Jaynes–Cummings–Hubbard model on the star lattice at filling 1

Each site of the infinite star lattice (the 3.12.12 tiling, whose triangles are joined by link bonds) holds any number of photons a, and one two-level atom with lowering operator σ, so that n = a†a + σ†σ counts excitations. A site has 2 triangle bonds and 1 link bond.
H = −Σ_triangle K_ij − ¼ Σ_link K_ij + Σ u_i, with K_ij = a_i†a_j + h.c. and u = −15σ†σ − 30(a†σ + σ†a).
Bound e, the lowest energy per site at mean density ⟨n⟩ = 1.

Bounds and percentage ranges are rounded outwards (lower ends down, upper ends up), and the tail's coefficients down. Gaps and other percentages come from the printed numbers.

Anderson's bound writes H as a sum of overlapping cluster Hamiltonians h, each at least its lowest level. A chemical potential handles the density: replacing u by v = u + 15.2n shifts e by 15.2. Each h conserves N = Σ n, so small N can be diagonalized (levels at or near the minimum are rounded down, to certified floors). For the tail of large N, h is bounded by a sum of one-site floors, since ±K_ij ≤ n_i + n_j, and a tangent to the lower polariton, −15/2 − √(225/4 + 900n), gives u ≥ −2809/91 − (900/91)n.
A triangle bond has h = −K₁₂ + (4/9)(v₁ + v₂). On |σ, σ⟩, |a, σ⟩, |a, a⟩, |aσ, 0⟩, |a², 0⟩ (symmetrized) it is [8/45, −(40/3)√2, 0, 0, 0; −(40/3)√2, 308/45, −(40/3)√2, −1, 0; 0, −(40/3)√2, 608/45, 0, −2; 0, −1, 0, 308/45, −(40/3)√2; 0, 0, −2, −(40/3)√2, 608/45]. For N = 0…5 the lowest levels are 0, −10.7088, −20.73081, −20.7146, −19.9902, −18.6882. For whole n the floor is 1.3599n − 13.72 ≥ 1.3n − 13.72 on each end, so h ≥ 1.3N − 27.44, which is at least −19.64 from N = 6 on.
A link bond has 1/4 times the h of a triangle bond.
So e ≥ −15.2 − 20.73081 + 1/2 × (−5.18271) ≥ −38.5222.

Trial states bound e from above. The best Gutzwiller product of one-site states that was found has n = 1. On-site energy −38.42329 and hopping 0 give e ≤ −38.4232. Products of clusters of 2 sites, holding 1/3 of the triangle bonds and 1/3 of the link bonds, give −38.4367. Those of 3 sites, holding all the triangle bonds, give −38.4651.

In the table, a cluster's bonds first have equal weights within a class, each with its share of its ends. Then each u, n and bond gets its own weight. The chemical potential is optimized for every entry. Sectors up to the listed N (lower for a row's smaller clusters) are certified one by one, on symmetric states, which hold the lowest level by Perron–Frobenius. A star is all the bonds at one site. A star's rim is the bonds among its tips. An asterisk means that the tail's floor is reached, so a higher N could do better. Gaps from the reweighted bounds to −38.4651 are relative to T = 0.0866, the size of the hopping energy in the cluster product.
clusters | sites | N ≤ | states in the largest sector | e ≥ (equal) | e ≥ (reweighted) | gap | seconds
bonds | 2, 2 | 18 | 37 | −38.5222 | −38.5222 | 66% | 0.1
pairs of adjacent bonds of one class + link bonds | 3, 2 | 10 | 211 | −38.4951 | −38.4831* | 21% | 0.3
triangles + link bonds | 3, 2 | 10 | 77 | −38.4819 | −38.4813 | 19% | 0.1
stars | 4 | 26 | 24181 | −38.4803 | −38.4687 | 4.2% | 19
stars with their rims | 4 | 26 | 24181 | −38.4711 | −38.4683 | 3.7% | 18

Once averaged over the lattice's symmetries, a state has the same ⟨n⟩, ⟨u⟩ and ⟨K⟩ throughout each class, and reweighting exploits that. The optimum of the equally weighted stars with their rims has these uncertified averages:
part | averages | its best share of the class's u or K
α: 1 site of degree 3 | ⟨n⟩ = 1.00, ⟨u⟩ = −38.376 | 0.73
β: 2 sites of degree 2 | ⟨n⟩ = 1.00, ⟨u⟩ = −38.369 | 0.24
γ: 1 site of degree 1 | ⟨n⟩ = 1.00, ⟨u⟩ = −38.409 | 0.03
2 triangle bonds α–β | ⟨K⟩ = 0.09 | 0.90
1 link bond α–γ | ⟨K⟩ = 0.05 | 1.00
1 triangle bond β–β | ⟨K⟩ = 0.10 | 0.10
After reweighting, ⟨u⟩ = −38.373 to −38.356 on sites, ⟨K⟩ = 0.09 on triangle bonds and ⟨K⟩ = 0.03 on link bonds. Leaving the weights of n, of u or of the bonds unoptimized gives −38.4702, −38.4710 or −38.4698. With all weights free, also making equivalent sites agree on every P(n) up to n = 4 gives −38.4670. Thus −38.4670 ≤ e ≤ −38.4651, and the Gutzwiller bound is too high by 48% to 51% of T.

With the hopping scaled by s, using reweighted triangles + link bonds (the Gutzwiller bound stays at −38.4232):
s | e ≥
1/4 | −38.4268
1/2 | −38.4374
3/4 | −38.4554
5/4 | −38.5154
3/2 | −38.5581
2 | −38.6705
As e is concave in s, the true hopping energy at s = 1 is at least (−38.5581 + 38.4651)/0.5 = −0.186 and at most (−38.4651 + 38.4374)/0.5 = −0.0554.